Local energies for the quantum Fredrickson–Andersen model on the complete graph of five sites

The bonds ⟨ij⟩ are 1–2, 1–3, 1–4, 1–5, 2–3, 2–4, 2–5, 3–4, 3–5, 4–5. Each site is 0 or 1 (excited, at energy δ), and at least one is excited. A site flips with amplitude −g times its number of excited neighbours. Enclose the lowest eigenvalue E₀ for
  (a) g = 1; δ = 12
  (b) g = 3; δ = 2

Bounds are rounded outwards (lower ones down, upper ones up). Percentages come from the rounded numbers as printed.

(a) No off-diagonal element is positive, so by Perron–Frobenius some ground state is nonnegative and has every symmetry. Up to the site permutations (1 2 3 4 5) and (1 2), the amplitudes (with their weights) are ψ₁ on 10000 (5), ψ₂ on 11000 (10), ψ₃ on 11100 (10), ψ₄ on 11110 (5), ψ₅ on 11111 (1). The weight w counts the configurations that share an amplitude. H is symmetric for the squared norm Σ wψ², and ⟨H⟩ = Σ wψ(Hψ)/Σ wψ². On the amplitudes, H acts as
  (Hψ)₁ = 12ψ₁ − 4ψ₂
  (Hψ)₂ = −2ψ₁ + 24ψ₂ − 6ψ₃
  (Hψ)₃ = −6ψ₂ + 36ψ₃ − 6ψ₄
  (Hψ)₄ = −12ψ₃ + 48ψ₄ − 4ψ₅
  (Hψ)₅ = −20ψ₄ + 60ψ₅
The row sums are 8, 16, 24, 32, 40, so E₀ ≥ 8 (Gershgorin).

For any positive ψ, the lowest level is a weighted average of the entry-by-entry ratios Hψ/ψ, as the overlap of ψ with that nonnegative ground state shows. So the least ratio is a lower bound (Barta), while ⟨H⟩ is an upper bound. ψ = (3, 1, 1, 1, 1) gives Hψ = (32, 12, 24, 32, 40), with ratios of about 10.67, 12, 24, 32, 40. The least gives E₀ ≥ 32/3 ≥ 10.6666, and ⟨H⟩ = (480 + 120 + 240 + 160 + 40)/(45 + 10 + 10 + 5 + 1) = 1040/71 ≤ 14.6479.

ψ = (16, 3, 1, 1, 1) gives Hψ = (180, 34, 12, 32, 40), with ratios of about 11.25, 11.33, 12, 32, 40. The least gives E₀ ≥ 45/4 = 11.25, and ⟨H⟩ = (14400 + 1020 + 120 + 160 + 40)/(1280 + 90 + 10 + 5 + 1) = 7870/693 ≤ 11.3565.

ψ = (77, 14, 4, 2, 1) gives Hψ = (868, 158, 48, 44, 20), with ratios of about 11.27, 11.29, 12, 22, 20. The least gives E₀ ≥ 124/11 ≥ 11.2727, and ⟨H⟩ = (334180 + 22120 + 1920 + 440 + 20)/(29645 + 1960 + 160 + 20 + 1) ≤ 11.2843.

Hence 11.2727 ≤ E₀ ≤ 11.2843, a gap of 1.6% of the trial energy's depth below the best unsymmetrized configuration (at 12). Numerically (uncertified) E₀ ≈ 11.2813, so the lower bound has 74% of the slack.

(b) Now
  (Hψ)₁ = 2ψ₁ − 12ψ₂
  (Hψ)₂ = −6ψ₁ + 4ψ₂ − 18ψ₃
  (Hψ)₃ = −18ψ₂ + 6ψ₃ − 18ψ₄
  (Hψ)₄ = −36ψ₃ + 8ψ₄ − 12ψ₅
  (Hψ)₅ = −60ψ₄ + 10ψ₅
The row sums are −10, −20, −30, −40, −50, so E₀ ≥ −50.

ψ = (1, 2, 3, 4, 6) gives Hψ = (−22, −52, −90, −148, −180), with ratios −22, −26, −30, −37, −30. The least gives E₀ ≥ −37, and ⟨H⟩ = (−110 − 1040 − 2700 − 2960 − 1080)/(5 + 40 + 90 + 80 + 36) = −7890/251 ≤ −31.4342.

ψ = (2, 5, 9, 14, 20) gives Hψ = (−56, −154, −288, −452, −640), with ratios of about −28, −30.8, −32, −32.29, −32. The least gives E₀ ≥ −226/7 ≥ −32.2858, and ⟨H⟩ = (−560 − 7700 − 25920 − 31640 − 12800)/(20 + 250 + 810 + 980 + 400) = −3931/123 ≤ −31.9593.

ψ = (6, 16, 30, 47, 67) gives Hψ = (−180, −512, −954, −1508, −2150), with ratios of about −30, −32, −31.8, −32.09, −32.09. The least gives E₀ ≥ −2150/67 ≥ −32.0896, and ⟨H⟩ = (−5400 − 81920 − 286200 − 354380 − 144050)/(180 + 2560 + 9000 + 11045 + 4489) ≤ −31.9700.

Hence −32.0896 ≤ E₀ ≤ −31.9700, a gap of 0.35% of the trial energy's depth below the best unsymmetrized configuration (at 2). Numerically E₀ ≈ −31.9713, so the lower bound has 99% of the slack.